Nucleation of superconductivity at a surface in a stepped magnetic field

The linearized Ginzburg–Landau operator H = −∂²/∂x² + (−i∂/∂y − A(x))² + V(x) acts in the continuum half-plane, with ∂ψ/∂x = 0 at x = 0. The field B = A′ is 0 for 0 < x < 0.5 and 1 for x > 0.5, and A(0) = 0. V is −0.5 for 0 < x < 0.5, and otherwise 0. Enclose E, the bottom of the spectrum.

Bounds are rounded outwards (lower ones down, upper ones up), and the least values of G and the parabolas' minima are rounded down. Gaps come from the printed numbers.

Here A = 0 and x − 0.5 in turn. For ψ = e^(iky)f(x), the potential for f is (A − k)² + V, with lowest level E(k).

From above, take f = 55 − 12x − 4x² on 0 < x < 2.5, and 0 elsewhere.
x | ∫f² | ∫f′² | ∫Af² | ∫A²f²
0 to 0.5 | 40103/30 | 296/3 | 0 | 0
0.5 to 2.5 | 27136/15 | 3584/3 | 14848/15 | 88064/105
The best k is ⟨A⟩ ≈ 0.3147, with energy 0.4111 + 0.2666 − 0.0990 − 0.2125 (the last from V), so E ≤ 0.367.

At k = 0.3, for any continuous F, expanding ∫(f′ + Ff)² ≥ 0 bounds E(k) by the least of G = F′ − F² + (A − 0.3)² + V.
x | F | G | least
0 to 0.25 | 0.68x | 0.27 − 0.4624x² | 0.241
0.25 to 0.5 | −0.02 + 0.76x | 0.3496 + 0.0304x − 0.5776x² | 0.220
0.5 to 0.75 | 0.14 + 0.44x | 1.0604 − 1.7232x + 0.8064x² | 0.221
0.75 to 1 | 0.05 + 0.56x | 1.1975 − 1.656x + 0.6864x² | 0.227
1 to 1.25 | 0.01 + 0.6x | 1.2399 − 1.612x + 0.64x² | 0.224
1.25 to 1.5 | 0.01 + 0.6x | 1.2399 − 1.612x + 0.64x² | 0.224
1.5 to 1.75 | 0.07 + 0.56x | 1.1951 − 1.6784x + 0.6864x² | 0.221
1.75 to 2 | 0.28 + 0.44x | 1.0016 − 1.8464x + 0.8064x² | 0.240
above 2 | −0.84 + x | 0.9344 + 0.08x | 1.094
The boundary term has the right sign, as F(0) = 0 ≥ 0, so E(0.3) ≥ 0.220, against an uncertified estimate of 0.293.

Outside −2.5 ≤ k ≤ 2.5, |A − k| ≥ 2.5 for 0 ≤ x ≤ 0.5. Any zero of A − k then has 2.5 magnetic lengths of uniform field on each side. Cut out with Neumann ends, that oscillator starts above 0.98|B|, and the potential is higher everywhere else, so E(k) ≥ 0.98. In between, E(k) − k² is a minimum of functions linear in k, so it's concave and lies above its chords. Fine step potentials bound E(k) at each node:
k | E(k) ≥ | parabola below E back to the last node (rounded) | its minimum
−2.5 | 7.350 | – | –
0.2 | 0.301 | k² − 0.31074k + 0.32315 | 0.299 at 0.16
0.3 | 0.293 | k² − 0.5800k + 0.3770 | 0.292 at 0.29
0.4 | 0.300 | k² − 0.6300k + 0.3920 | 0.292 at 0.32
1 | 0.590 | k² − 0.9167k + 0.5067 | 0.296 at 0.46
1.6 | 0.923 | k² − 2.0450k + 1.6350 | 0.589 at 1.02
2.5 | 0.998 | k² − 4.0167k + 4.7897 | 0.756 at 2.01
The weakest stretch, 0.3 to 0.4, gives E ≥ 0.292.

Finite elements at k = 0.302 give E ≤ 0.293418. Adding nodes where the bound is weakest, with each E(k) bounded to five places:
nodes | weakest k | lower | gap/max abs(B) | seconds
2 | 0.64 | −2.5 | 2.8 | 0.4
4 | 1.61 | 0.213 | 0.080 | 0.8
7 | 0.31 | 0.29318 | 2.4e-4 | 1
9 | 0.30 | 0.293374 | 4.4e-5 | 2
With 9 nodes, the parabolas stay above the unrounded upper bound outside [0.28, 0.32], so any minimizing k lies there.

At k = 0.302, ⟨x⟩ ≈ 0.69, ⟨(A − k)²⟩ ≈ 0.175 and E″ ≈ 1.5, and the regions hold 0.4374 and 0.5626 of the state (uncertified). The band dips at least 0.706 below the bulk Landau level 1.